The best order of 6 unequal parallel dipoles in a linear harmonic trap

6 classical particles move on the x axis: 2 of kind A (moment q = 1, trap energy 0.5x²), 1 of kind B (moment q = 2, trap energy 0.5x²), 2 of kind C (moment q = 6, trap energy 0.5x²) and 1 of kind D (moment q = 9, trap energy 0.5x²). A pair at distance r adds qq′/r³. Find the order in the ground state, and enclose its energy E₀.

Bounds, including the cost of other orders, are rounded outwards (lower ones down, upper ones up), and the closest rival's energy down and its slack up. Percentages come from the printed bounds.

Clusters first. Write each trap energy as kx²/2. The k total 6, so Lagrange's identity bounds the trap energy below by Σ_pairs kk′r²/12, and each pair can be minimized alone.
pair | number | energy | best r | minimum
AA | 1 | (1/12)r² + 1/r³ | 1.783 | 0.4413
AB | 2 | (1/12)r² + 2/r³ | 2.048 | 0.5824
AC | 4 | (1/12)r² + 6/r³ | 2.551 | 0.9037
AD | 2 | (1/12)r² + 9/r³ | 2.766 | 1.0629
BC | 2 | (1/12)r² + 12/r³ | 2.93 | 1.1925
BD | 1 | (1/12)r² + 18/r³ | 3.178 | 1.4024
CC | 1 | (1/12)r² + 36/r³ | 3.65 | 1.8505
CD | 2 | (1/12)r² + 54/r³ | 3.959 | 2.1764
So E₀ ≥ 17.33. The sum of a triple's three such pair energies has the minimum (certified as below) AAB 2.042 (×1), AAC 2.700 (×2), AAD 3.023 (×1), BAC 3.082 (×4), BAD 3.439 (×2), CAC 3.969 (×2), CAD 4.416 (×4), CBC 4.939 (×1), CBD 5.443 (×2), CCD 8.011 (×1). Each pair lies in 4 triples, and dividing the total by 4 gives E₀ ≥ 19.77. The 15 clusters of 4, divided by 6, give 23.01. The 6 clusters of 5, divided by 4, give 26.66.

In a fixed order each pair energy is convex in x′ − x, so it lies above its tangent at trial positions, a constant force 3qq′/r⁴. The particles then decouple. With G the net force on one from the others, minimizing kx²/2 − Gx gives E ≥ E_trial − Σ (kx − G)²/(2k) for that whole order. Take CCAABD at −4.03, −1.72, −0.3, 0.61, 1.7, 3.74. For each later particle, a row gives the distance, the pair energy and the force on that particle.
C₁ | 2.31, 2.921, 3.793 | 3.73, 0.116, 0.093 | 4.64, 0.06, 0.039 | 5.73, 0.064, 0.033 | 7.77, 0.115, 0.044
C₂ | 1.42, 2.095, 4.427 | 2.33, 0.474, 0.611 | 3.42, 0.3, 0.263 | 5.46, 0.332, 0.182
A₃ | 0.91, 1.327, 4.375 | 2, 0.25, 0.375 | 4.04, 0.136, 0.101
A₄ | 1.09, 1.544, 4.251 | 3.13, 0.294, 0.281
B₅ | 2.04, 2.12, 3.118
particle | G | kx | slack
C₁ | −4.002 | −4.03 | 0.00039
C₂ | −1.69 | −1.72 | 0.00045
A₃ | −0.331 | −0.3 | 0.00048
A₄ | 0.493 | 0.61 | 0.0068
B₅ | 1.804 | 1.7 | 0.0054
D₆ | 3.726 | 3.74 | 9.8×10⁻⁵
The rows' pair energies sum to 3.276 + 3.201 + 1.713 + 1.838 + 2.12, and the trap adds 18.270. The minimum for CCAABD is therefore in [30.404, 30.418].

trial for CCAABD | lower | upper | gap/E₀
equal spacing 1.6 from −4, matched to the equilibrium | −230 | 40 | 888%
equilibrium rounded to 0.1 | 30.26 | 30.43 | 0.56%
equilibrium rounded to 0.01 | 30.404 | 30.418 | 0.046%
equilibrium rounded to 0.001 | 30.417287 | 30.417379 | 0.00030%
Measured from the final upper bound, the cluster bounds leave 43%, 35%, 24% and 12%.

The closest rival, CBAACD, taken at −3.61, −1.77, −0.67, 0.23, 1.64, 4.18, has the unbalanced forces −0.041, 0.128, −0.244, 0.135, 0.063, −0.041, so it can't go below its energy less its slack, 30.705 − 0.051 = 30.654. Certifying all 90 orders (up to reflection) at their equilibria, in interval arithmetic, took 0.2 s. The table has the lowest 14 and the highest two.
rank | order | spacings | E, at least
1 | CCAABD | 2.31, 1.42, 0.91, 1.10, 2.04 | 30.417375
2 | CBAACD | 1.85, 1.09, 0.91, 1.41, 2.53 | 30.704
3 | CCABAD | 2.30, 1.42, 1.07, 1.10, 1.81 | 30.715
4 | CCBAAD | 2.29, 1.63, 1.06, 0.94, 1.80 | 31.025
5 | CABACD | 1.63, 1.09, 1.07, 1.42, 2.53 | 31.074
6 | CACABD | 1.66, 1.42, 1.38, 1.11, 2.04 | 31.328
7 | CBACAD | 1.84, 1.11, 1.38, 1.44, 1.85 | 31.357
8 | CAABCD | 1.62, 0.93, 1.05, 1.62, 2.52 | 31.43
9 | CBCAAD | 1.85, 1.63, 1.37, 0.95, 1.80 | 31.54
10 | CAACBD | 1.62, 0.94, 1.37, 1.64, 2.05 | 31.72
11 | CACBAD | 1.65, 1.42, 1.59, 1.10, 1.80 | 31.91
12 | CBAADC | 1.84, 1.09, 0.91, 1.56, 2.51 | 31.96
13 | CABCAD | 1.62, 1.09, 1.59, 1.43, 1.84 | 32.01
14 | CABADC | 1.62, 1.09, 1.07, 1.57, 2.50 | 32.37
89 | ABDCCA | 1.13, 1.71, 2.16, 2.01, 1.44 | 46.16
90 | ABCDCA | 1.13, 1.55, 2.15, 2.20, 1.43 | 46.51
The first equilibrium's energy is at most 30.417376. So 30.417375 ≤ E₀ ≤ 30.417376, and the ground state is CCAABD. Any inequivalent order costs at least 0.28 more, about 0.92% of E₀.